Counting the levels of the isochrone potential

In the continuum in three dimensions, H = −½∇² + V(r) (ħ = 1, unit mass), with V(r) = −1/(1 + √(1 + r²)). For E = −0.005, −0.009 and −0.02, limit the number N(ℓ) of levels below E with angular momentum ℓ, and the total Σ(2ℓ + 1)N(ℓ).

Limits and their constants are rounded outwards to the digits shown (lower ones down, upper ones up), before being turned into whole counts; bounds on q may have an extra margin. The tables' limits and the percentages come from the printed numbers.

In t = ln r, N(ℓ) counts the levels of −d²/dt² − q below −λ², where λ = ℓ + ½ and q = r²(E − V)/0.5. At E = −0.005, q = 2r²/(1 + √(1 + r²)) − 0.01r², which peaks at r ≈ 100 and vanishes at 199. As q ≤ 98.02 ≤ 10.5², only ℓ ≤ 9 can count (Hardy). Each nodal interval needs its own share of ∫q₊^p dt, where q₊ = max(q, 0) (Bargmann for p = 1, otherwise Glaser–Martin–Grosse–Thirring):
∫q₊ dt ≈ 188.79, times 1/2, gives N ≤ 94.40/λ
∫q₊² dt ≈ 12574, times 3/16, gives N ≤ 2358/λ³
∫q₊⁴ dt ≈ 8.3267×10⁷, times 945/8192, gives N ≤ 9606000/λ⁷
∫√q₊ dt ≈ 28.274, times 2/π, gives N ≤ 18.01, as V is monotonic (Calogero–Cohn)
Solvable wells in t, with y ∝ r^b, give both limits. Morse's c + A(2y − y²) has ⌈(√A − √(λ² − c))/|b| − ½⌉ levels. A negative count means none. Interval arithmetic proves:
(a) Aimed at ℓ = 0, y = r/100 allows q ≥ −2 + 100(2y − y²), so N ≥ ⌈9.500 − √(λ² + 2)⌉.
(b) Aimed at ℓ = 0, y = r/100 allows q ≤ 100(2y − y²), so N ≤ ⌈9.500 − λ⌉.
The table has the three integral limits that depend on λ, which are to be rounded down, and the lettered ones, which are to be rounded up. Then come the range that all the limits prove, Calogero and Cohn's included, and the true N from a validated node count.
ℓ | p=1 | p=2 | p=4 | (a) | (b) | proved | N
0 | 188.8 | 18900 | 1230000000 | 8.00 | 9.00 | 8–9 | 9
1 | 62.94 | 699 | 563000 | 7.43 | 8.00 | 8 | 8
2 | 37.8 | 151 | 15800 | 6.62 | 7.00 | 7 | 7
3 | 26.98 | 54.998 | 1500 | 5.72 | 6.00 | 6 | 6
4 | 20.98 | 25.9 | 258 | 4.78 | 5.00 | 5 | 5
5 | 17.2 | 14.2 | 63.1 | 3.82 | 4.00 | 4 | 4
6 | 14.6 | 8.59 | 19.6 | 2.84 | 3.00 | 3 | 3
7 | 12.6 | 5.59 | 7.20 | 1.86 | 2.00 | 2 | 2
8 | 11.2 | 3.84 | 2.997 | 0.88 | 1.00 | 1 | 1
9 | 9.94 | 2.76 | 1.38 | −0.11 | 0.00 | 0 | 0
The total, 285, is bracketed by 8 + 24 + 35 + 42 + 45 + 44 + 39 + 30 + 17 = 284 and 9 + 24 + 35 + 42 + 45 + 44 + 39 + 30 + 17 = 285. For ℓ ≤ 9, Bargmann alone allows 1828, and all the integrals 836. Numerically, as λ rises from ½, N drops at λ ≈ 0.85, 2.10, 3.21, 4.28, 5.32, 6.35, 7.37, 8.38 and 9.39. These have Σλ ≈ 47.25 and Σλ³ ≈ 2345, which are 50% and 99% of their Lieb–Thirring limits, 94.40 and 2358.

At E = −0.009, q = 2r²/(1 + √(1 + r²)) − 0.018r², which peaks at r ≈ 56 and vanishes at 110. As q ≤ 53.58 ≤ 7.5², only ℓ ≤ 6 can count. The integrals are about 101.08, 3707.0, 7358200 and 20.274, so N ≤ 50.54/λ, 695.1/λ³, 848900/λ⁷ and 12.91.
(a) Aimed at ℓ = 4, y = r/56 allows q ≥ −3.81 + 57(2y − y²), so N ≥ ⌈7.049 − √(λ² + 3.81)⌉.
(b) Aimed at ℓ = 0, y = r/51 allows q ≥ −1.78 + 51(2y − y²), so N ≥ ⌈6.641 − √(λ² + 1.78)⌉.
(c) Aimed at ℓ = 0, y = r/56 allows q ≤ 55(2y − y²), so N ≤ ⌈6.917 − λ⌉.
ℓ | p=1 | p=2 | p=4 | (a) | (b) | (c) | proved | N
0 | 101.1 | 5570 | 109000000 | 5.03 | 5.21 | 6.42 | 6–7 | 6
1 | 33.7 | 206 | 49700 | 4.58 | 4.63 | 5.42 | 5–6 | 5
2 | 20.3 | 44.5 | 1400 | 3.87 | 3.80 | 4.42 | 4–5 | 5
3 | 14.5 | 16.3 | 132 | 3.04 | 2.89 | 3.42 | 4 | 4
4 | 11.3 | 7.63 | 22.8 | 2.14 | 1.94 | 2.42 | 3 | 3
5 | 9.19 | 4.18 | 5.58 | 1.21 | 0.98 | 1.42 | 2 | 2
6 | 7.78 | 2.54 | 1.74 | 0.26 | 0.005 | 0.42 | 1 | 1
The total, 136, is bracketed by 6 + 15 + 20 + 28 + 27 + 22 + 13 = 131 and 7 + 18 + 25 + 28 + 27 + 22 + 13 = 140.

At E = −0.02, q = 2r²/(1 + √(1 + r²)) − 0.04r², which peaks at r ≈ 25 and vanishes at 49.0. As q ≤ 23.05 ≤ 5.5², only ℓ ≤ 4 can count. The integrals are about 41.562, 663.19, 245060 and 12.5664, so N ≤ 20.79/λ, 124.4/λ³, 28270/λ⁷ and 8.01.
(a) Aimed at ℓ = 0, y = r/25 allows q ≥ −2 + 25(2y − y²), so N ≥ ⌈4.500 − √(λ² + 2)⌉.
(b) Aimed at ℓ = 0, y = r/25 allows q ≤ 0.05 + 23(2y − y²), so N ≤ ⌈4.296 − √(λ² − 0.05)⌉.
ℓ | p=1 | p=2 | p=4 | (a) | (b) | proved | N
0 | 41.6 | 996 | 3620000 | 3.00 | 3.85 | 3–4 | 4
1 | 13.9 | 36.9 | 1660 | 2.43 | 2.82 | 3 | 3
2 | 8.32 | 7.97 | 46.4 | 1.62 | 1.81 | 2 | 2
3 | 5.94 | 2.91 | 4.40 | 0.72 | 0.81 | 1 | 1
4 | 4.62 | 1.37 | 0.76 | −0.22 | −0.19 | 0 | 0
The total, 30, is bracketed by 3 + 9 + 10 + 7 = 29 and 4 + 9 + 10 + 7 = 30.

Where the rounded working above lands on a short decimal, the bound is taken one unit further out, to allow for the digits not shown.